Temple's inequality for a quadratic-plus-quartic potential on the line

(a) A particle on the line has H = −d²/dx² + V with V = x⁴/5 + x²/4 (ħ²/2m = 1). E₀ is its lowest energy. Enclose E₀ from the mean and variance of H in simple states, with a proved bound on the next level.
(b) As in (a), with V = x⁴ + x²/4.
(c) As in (a), with V = 2x⁴ + x²/4.

Bounds are rounded outwards (lower ones down, upper ones up), and ρ is rounded down. Gaps and percentages come from the rounded numbers as printed.

(a) The ground state has no node, so work among even states. By symmetry all formulas are written for x > 0.

Let E₁ be the next level in this sector. The harmonic potential V₀ = x² has levels eₙ = 4n + 1. Since
  V − V₀ + 3/4 = x⁴/5 − 3x²/4 + 3/4 = (3/16)(x² − 2)² + x⁴/80 ≥ 0
min–max gives E₁ ≥ 5 − 3/4 = 17/4.

If E₁ ≥ ρ, then (H − E₀)(H − ρ) ≥ 0, so a state of mean energy η < ρ and variance σ² gives Temple's bounds η − σ²/(ρ − η) ≤ E₀ ≤ η. Take ρ = 17/4.

For ψ = φ = e^(−x²/2), (H − 1)ψ = (x⁴/5 − 3x²/4)φ. Averaging over the normalized φ², ⟨xⁿ⁺²⟩/⟨xⁿ⟩ = (n + 1)/2, so ⟨x²⟩ = 1/2, ⟨x⁴⟩ = 3/4, ⟨x⁶⟩ = 15/8 and ⟨x⁸⟩ = 105/16. Then
  (ψ, (H − 1)ψ) = ⟨x⁴/5 − 3x²/4⟩ = 3/20 − 3/8 = −9/40
  ‖(H − 1)ψ‖² = ⟨x⁸/25 − 3x⁶/10 + 9x⁴/16⟩ = 21/80 − 9/16 + 27/64 = 39/320
so η = 1 − 9/40 = 31/40 and σ² = 39/320 − (9/40)² = 57/800. Thus E₀ ≥ 31/40 − (57/800)/(17/4 − 31/40) = 839/1112 > 0.7544.

So 0.7544 ≤ E₀ ≤ 0.7750, a gap of 2.7% of the zero-point energy. Numerically (uncertified) E₀ ≈ 0.76514. On the same scale the lower bound misses it by 1.4%, and the upper by 1.3%. By Eckart's inequality this state has a squared overlap of at least (ρ − η)/(ρ − E₀) ≥ (139/40)/(17/4 − 0.7544) ≥ 0.9941 with the true one.

(b) The harmonic potential V₀ = 4x² has levels eₙ = 2(4n + 1). Since
  V − V₀ + 225/64 = x⁴ − 15x²/4 + 225/64 = (x² − 15/8)² ≥ 0
min–max gives E₁ ≥ 10 − 225/64 = 415/64.

Take ρ = 19/3.

For ψ = φ = e^(−3x²/4), (H − 3/2)ψ = (x⁴ − 2x²)φ. Averaging over the normalized φ², ⟨xⁿ⁺²⟩/⟨xⁿ⟩ = (n + 1)/3, so ⟨x²⟩ = 1/3, ⟨x⁴⟩ = 1/3, ⟨x⁶⟩ = 5/9 and ⟨x⁸⟩ = 35/27. Then
  (ψ, (H − 3/2)ψ) = ⟨x⁴ − 2x²⟩ = 1/3 − 2/3 = −1/3
  ‖(H − 3/2)ψ‖² = ⟨x⁸ − 4x⁶ + 4x⁴⟩ = 35/27 − 20/9 + 4/3 = 11/27
so η = 3/2 − 1/3 = 7/6 and σ² = 11/27 − (1/3)² = 8/27. Thus E₀ ≥ 7/6 − (8/27)/(19/3 − 7/6) = 619/558 > 1.109.

So 1.109 ≤ E₀ ≤ 1.167, a gap of 5.0% of the zero-point energy. Numerically (uncertified) E₀ ≈ 1.1488. On the same scale the lower bound misses it by 3.5%, and the upper by 1.6%. By Eckart's inequality this state has a squared overlap of at least (ρ − η)/(ρ − E₀) ≥ (31/6)/(19/3 − 1.109) ≥ 0.988 with the true one.

(c) The harmonic potential V₀ = 4x² has levels eₙ = 2(4n + 1). Since
  V − V₀ + 9/5 = 2x⁴ − 15x²/4 + 9/5 = 2(x² − 15/16)² + 27/640 ≥ 0
min–max gives E₁ ≥ 10 − 9/5 = 41/5.

Take ρ = 41/5.

For ψ = φ = e^(−x²), (H − 2)ψ = (2x⁴ − 15x²/4)φ. Averaging over the normalized φ², ⟨xⁿ⁺²⟩/⟨xⁿ⟩ = (n + 1)/4, so ⟨x²⟩ = 1/4, ⟨x⁴⟩ = 3/16, ⟨x⁶⟩ = 15/64 and ⟨x⁸⟩ = 105/256. Then
  (ψ, (H − 2)ψ) = ⟨2x⁴ − 15x²/4⟩ = 3/8 − 15/16 = −9/16
  ‖(H − 2)ψ‖² = ⟨4x⁸ − 15x⁶ + 225x⁴/16⟩ = 105/64 − 225/64 + 675/256 = 195/256
so η = 2 − 9/16 = 23/16 and σ² = 195/256 − (9/16)² = 57/128. Thus E₀ ≥ 23/16 − (57/128)/(41/5 − 23/16) = 11873/8656 > 1.371.

So 1.371 ≤ E₀ ≤ 1.438, a gap of 4.8% of the zero-point energy. Numerically (uncertified) E₀ ≈ 1.4068. On the same scale the lower bound misses it by 2.5%, and the upper by 2.2%. By Eckart's inequality this state has a squared overlap of at least (ρ − η)/(ρ − E₀) ≥ (541/80)/(41/5 − 1.371) ≥ 0.9902 with the true one.